19 strictly correlated dipoles in a harmonic dot

In the continuous plane, 19 dipoles have the angle-averaged density ρ of oscillator orbitals of unit length. By radial nodes and angular momentum, the occupations are 1 in (0, 0), 2 in (0, 1), 1 in (1, 0), 2 in (0, 2), 2 in (1, 1), 2 in (0, 3), 1 in (2, 0), 2 in (1, 2), 2 in (0, 4), 2 in (2, 1) and 2 in (1, 3). Pairs at distance d repel with w = 1/d³. V is the least mean repulsion of any plan, a joint distribution of the 19 positions with density ρ.

Bounds on V are rounded outwards (lower ones down, upper ones up), and percentages come from the printed numbers unless stated otherwise.

A first bound uses only ∫r²ρ = 1·1 + 2·2 + 1·3 + 2·3 + 2·4 + 2·4 + 1·5 + 2·5 + 2·5 + 2·6 + 2·6 = 79. As Σ_{i<j} d² = 19Σ|r_i|² − |Σr_i|², the mean d² of the 171 pairs is at most (1/9)·79 ≈ 8.78, and since w is falling and convex in d², V is at least 171 times w at that d²: V ≥ 6.5.

Upper bounds. The mean number N(r) within r is 1, 2, … at r = 0.557, 0.790, 0.979, 1.14, 1.29, 1.42, 1.55, 1.67, 1.80, 1.93, 2.06, 2.20, 2.33, 2.46, 2.60, 2.75, 2.92, 3.16. Cut ρ into 1900 thin annuli of equal weight, deal them into 100 equally likely configurations, optimize each one's angles and rotate it at random. Placing dipoles at N(r) = t, 1 + t, 2 + t, … for 0 < t < 1 gives V ≤ 29.401, the zigzag t, 2 − t, 2 + t, 4 − t, 4 + t, … gives 29.006, and annealing the deal gives 28.758 (9 s).

Lower bounds. Suppose w ≥ g = u(r) + u(r′) + Σ_{l≤L} K_l(r, r′) cos lθ at all radii and mutual angles θ, where each kernel K_l is positive semidefinite. Summed over all pairs and self-pairs, its term is a sum of squared multipole moments, which average at least those of ρ (zero for l > 0). So V ≥ 18∫ρu + ½∬ρρK₀ − ½Σ∫ρK_l(r, r). A semidefinite program finds g in 20 radial splines, and interval arithmetic checks it everywhere, lowering it slightly where needed. Gaps to the best plan are relative to its repulsion:
L | unknowns | V ≥ | gap | time | g at r = r′ = 1.9
0 | 210 | 7.309 | 75% | 4 s | 0.0182
1 | 420 | 14.613 | 49% | 9 s | 0.0509 + 0.0618 cos θ
2 | 630 | 20.105 | 30% | 10 s | 0.0986 + 0.1508 cos θ + 0.0704 cos 2θ
3 | 840 | 23.917 | 17% | 12 s | 0.1574 + 0.2579 cos θ + 0.1608 cos 2θ + 0.0678 cos 3θ
4 | 1050 | 26.231 | 8.8% | 15 s | 0.2210 + 0.3705 cos θ + 0.2544 cos 2θ + 0.1432 cos 3θ + 0.0566 cos 4θ
6 | 1470 | 28.216 | 1.9% | 25 s | 0.3302 + 0.5632 cos θ + 0.4159 cos 2θ + 0.2771 cos 3θ + 0.1620 cos 4θ + 0.0777 cos 5θ + 0.0280 cos 6θ
8 | 1890 | 28.531 | 0.79% | 43 s | 0.3780 + 0.6444 cos θ + 0.4885 cos 2θ + 0.3372 cos 3θ + 0.2118 cos 4θ + 0.1192 cos 5θ + 0.0578 cos 6θ + 0.0220 cos 7θ + 0.0050 cos 8θ
12 | 2730 | 28.554 | 0.71% | 86 s | 0.3783 + 0.6450 cos θ + 0.4882 cos 2θ + 0.3382 cos 3θ + 0.2130 cos 4θ + 0.1205 cos 5θ + 0.0592 cos 6θ + 0.0234 cos 7θ + 0.0068 cos 8θ + 0.0008 cos 9θ + 0.0006 cos 10θ + 0.0005 cos 11θ + 0.0005 cos 12θ

So 28.554 ≤ V ≤ 28.758. What follows is uncertified. In the best plan, multipole fluctuations account for 4% of the unrounded gap (l = 0), 7% (l = 1), 4% (l = 2), 3% (l = 3), 5% (l = 4), 3% (l = 5) and 2% (l = 6). The rest is any other l, w − g on the plan's pairs, and discretization.

The bound's derivative approximates the Kantorovich potential v = δV/δρ; a trap −v would balance the repulsion. The last three columns are averages over the best plan, for a dipole at r and for the count within r:
r | N(r) | ρ | v − v(3.6) | outward force | distance to nearest neighbour | count's variance
0.25 | 0.19 | 1.0 | 7.37 | 0.47 | 1.0 | 0.2
0.43 | 0.59 | 1.0 | 7.22 | 0.81 | 1.0 | 0.2
0.9 | 2.56 | 0.95 | 6.41 | 2.4 | 1.0 | 0.4
1.2 | 4.39 | 0.91 | 5.60 | 3.1 | 1.0 | 0.5
1.5 | 6.64 | 0.85 | 4.63 | 3.5 | 1.1 | 0.4
1.7 | 8.24 | 0.74 | 3.96 | 3.5 | 1.1 | 0.8
2 | 10.54 | 0.59 | 2.94 | 3.3 | 1.2 | 0.3
2.3 | 12.77 | 0.52 | 2.04 | 2.7 | 1.3 | 0.7
2.5 | 14.27 | 0.47 | 1.53 | 2.3 | 1.3 | 0.6
2.8 | 16.33 | 0.34 | 0.917 | 1.7 | 1.4 | 0.4
3.3 | 18.38 | 0.11 | 0.245 | 0.99 | 1.6 | 0.4
3.6 | 18.81 | 0.036 | 0 | 0.68 | 1.8 | 0.2

How closely the rounded series for g follow w at r = r′ = 1.9 (rounded and not yet lowered, they can slightly exceed it):
θ | w | L = 1 | L = 2 | L = 4 | L = 12
15° | 8.1951 | 0.1106 | 0.3052 | 0.9288 | 1.7894
30° | 1.0511 | 0.1044 | 0.2644 | 0.6408 | 0.8885
45° | 0.3252 | 0.0946 | 0.2052 | 0.3251 | 0.3201
60° | 0.1458 | 0.0818 | 0.1388 | 0.1076 | 0.1394
75° | 0.0808 | 0.0669 | 0.0767 | 0.0236 | 0.0806
90° | 0.0515 | 0.0509 | 0.0282 | 0.0232 | 0.0506
105° | 0.0365 | 0.0349 | −0.0014 | 0.0343 | 0.0366
120° | 0.0281 | 0.0200 | −0.0120 | 0.0235 | 0.0280
150° | 0.0202 | −0.0026 | 0.0032 | −0.0010 | 0.0197
180° | 0.0182 | −0.0109 | 0.0182 | 0.0183 | 0.0182

Each program's dual is a relaxed pair distribution. In any plan 19 + 2⟨Σ_{i<j} cos lθ⟩ is a mean square, but these distributions need to keep it nonnegative only for l ≤ L:
l | L = 1 | L = 2 | L = 4 | L = 12 | plan
1 | 0.1 | 0.1 | 0.1 | 0.04 | 0.1
2 | −315 | 0.4 | 1.6 | 1.2 | 1.3
3 | 70 | −298 | 0.5 | 3 | 3
4 | 337 | 89 | 5 | 1.4 | 1.6
5 | −63 | 46 | −251 | 1.1 | 2.3
6 | −272 | 294 | 103 | 18 | 20